XY triangular prism of six spins with a staggered mode

With Pauli matrices X, Y, Z, and no cut-off on the quanta, whose energy is the unit,
H = h + a†a + gV(a + a†), g = 0.2,
h = 0.5(X₁X₂ + Y₁Y₂ + X₁X₃ + Y₁Y₃ + X₁X₄ + Y₁Y₄ + X₂X₃ + Y₂Y₃ + X₂X₅ + Y₂Y₅ + X₃X₆ + Y₃Y₆ + X₄X₅ + Y₄Y₅ + X₄X₆ + Y₄Y₆ + X₅X₆ + Y₅Y₆),
V = Z₁ − Z₂ − Z₃ − Z₄ + Z₅ + Z₆.
Enclose the lowest energy E.

Bounds are rounded outwards (lower ones down, upper ones up). Gaps come from the printed numbers.

h has the lowest level −4.236. With |A|² = A†A, dropping |a + gV|² leaves h − 0.04V² ≥ −4.760, where
V² = 6 − 2(Z₁Z₂ + Z₁Z₃ + Z₁Z₄ − Z₁Z₅ − Z₁Z₆ − Z₂Z₃ − Z₂Z₄ + Z₂Z₅ + Z₂Z₆ − Z₃Z₄ + Z₃Z₅ + Z₃Z₆ + Z₄Z₅ + Z₄Z₆ − Z₅Z₆).
The bound ignores the commutators
C = [h, V] = 2i(X₁Y₂ − Y₁X₂ + X₁Y₃ − Y₁X₃ + X₁Y₄ − Y₁X₄ − X₂Y₅ + Y₂X₅ − X₃Y₆ + Y₃X₆ − X₄Y₅ + Y₄X₅ − X₄Y₆ + Y₄X₆),
D = [V, C] = −8(X₁X₂ + Y₁Y₂ + X₁X₃ + Y₁Y₃ + X₁X₄ + Y₁Y₄ + X₂X₅ + Y₂Y₅ + X₃X₆ + Y₃Y₆ + X₄X₅ + Y₄Y₅ + X₄X₆ + Y₄Y₆),
C†C = 56 − 8(Z₁Z₂ + Z₁Z₃ + Z₁Z₄ − X₂X₃ − Y₂Y₃ + Z₂Z₅ + Z₃Z₆ + Z₄Z₅ + Z₄Z₆ − X₅X₆ − Y₅Y₆) + 16(X₁X₅ + Y₁Y₅ + X₁X₆ + Y₁Y₆ + X₂X₄ + Y₂Y₄ + X₃X₄ + Y₃Y₄) − 8(X₁X₂Y₃Y₅ − X₁Y₂Y₃X₅ − Y₁X₂X₃Y₅ + Y₁Y₂X₃X₅ + X₁Y₂X₃Y₆ − X₁Y₂Y₃X₆ − Y₁X₂X₃Y₆ + Y₁X₂Y₃X₆ + X₁X₂Y₄Y₅ + X₁Y₂X₄Y₅ + Y₁X₂Y₄X₅ + Y₁Y₂X₄X₅ + X₁Y₂X₄Y₆ − X₁Y₂Y₄X₆ − Y₁X₂X₄Y₆ + Y₁X₂Y₄X₆ + X₁Y₃X₄Y₅ − X₁Y₃Y₄X₅ − Y₁X₃X₄Y₅ + Y₁X₃Y₄X₅ + X₁X₃Y₄Y₆ + X₁Y₃X₄Y₆ + Y₁X₃Y₄X₆ + Y₁Y₃X₄X₆ − X₂X₃Y₅Y₆ + X₂Y₃Y₅X₆ + Y₂X₃X₅Y₆ − Y₂Y₃X₅X₆ − X₂X₄Y₅Y₆ + X₂Y₄Y₅X₆ + Y₂X₄X₅Y₆ − Y₂Y₄X₅X₆ − X₃X₄Y₅Y₆ + X₃Y₄X₅Y₆ + Y₃X₄Y₅X₆ − Y₃Y₄X₅X₆) + 16(X₁Y₂Y₄X₅ + Y₁X₂X₄Y₅ + X₁Y₃Y₄X₆ + Y₁X₃X₄Y₆).

Eigenstates have ⟨[H, Va]⟩ = ⟨(C − V)a − gV²⟩ = 0. Adding cg times this and its adjoint turns the square into |a + g(1 − c)V − gcC|², and leaves h − g²[(1 + c²)V² − c(1 − c)D + c²C†C]. Its lowest level, a lower bound on E for any c, is at least −4.575 at c = 0.1, −4.528 at 0.15, −4.512 at 0.2, −4.526 at 0.25 and −4.572 at 0.3 (near the best of eleven values tried, 10 ms in all). For c = 0.2 the operator is
h − 0.0416V² + 0.0064D − 0.0016C†C.

The adiabatic bound works with the coordinate q = (a + a†)/2 instead. The zero-point energy of an oscillator of frequency κ gives a†a ≥ (1 − κ²)q² − (1 − κ)/2, and what is left can be minimized at each q. The lowest level of h + 0.4qV is concave in q, so it lies above its chords, and its slope is at most 2.4 in size. At q = 0, ±0.2, …, ±1.4 it is at least −4.237, −4.266, −4.354, −4.495, −4.684, −4.913, −5.177, −5.47. With κ = 0.55 the worst piece is −4.072 − 0.705q + 0.6975q² − 0.225, at q ≈ 0.505, so E ≥ −4.476. A finer and wider grid gives −4.470 at κ = 0.55, and a coherent state at q = 0 gives E ≤ −4.236.

Ritz gives −4.366 with 1 quantum, −4.3920 with 2 and −4.39917 with 4. From below, E ≥ x if every 64×64 pivot Fₙ = h + n − x − (n + 1)g²VFₙ₊₁⁻¹V is positive, where a completed square shows Fₙ ≥ n/2 for large n. With that and Ritz at 18 quanta, E is in [−4.3994031, −4.3994030] (60 ms). Relative to the shift from h's level (≈ 0.163) the gaps are 221% (square), 69% (commutator) and 43% (adiabatic).

uncertified means | h | V² | D | C†C
lowest level at c = 0 | −4.16 | 15.03 | 61.57 | 74.10
at c = 0.2 | −4.18 | 14.40 | 60.28 | 74.11
Ritz state, with ⟨a†a⟩ ≈ 0.099 | −4.08 | 13.38 | 57.90 | 89.07

As g varies, with the lower bounds on the left:
g | square | commutator (c) | adiabatic (κ) | E | coherent state
0.05 | −4.265 | −4.251 (0.2) | −4.252 (0.97) | [−4.245, −4.244] | −4.236
0.1 | −4.354 | −4.297 (0.2) | −4.287 (0.9) | [−4.271, −4.270] | −4.236
0.15 | −4.512 | −4.379 (0.2) | −4.362 (0.75) | [−4.319, −4.318] | −4.236
0.2 | −4.760 | −4.512 (0.2) | −4.470 (0.55) | [−4.400, −4.399] | −4.236
0.3 | −5.650 | −5.097 (0.2) | −5.175 (0.1) | [−4.864, −4.863] | −4.704
0.4 | −7.342 | −6.836 (0.1) | −7.105 (0.05) | [−6.653, −6.652] | −6.616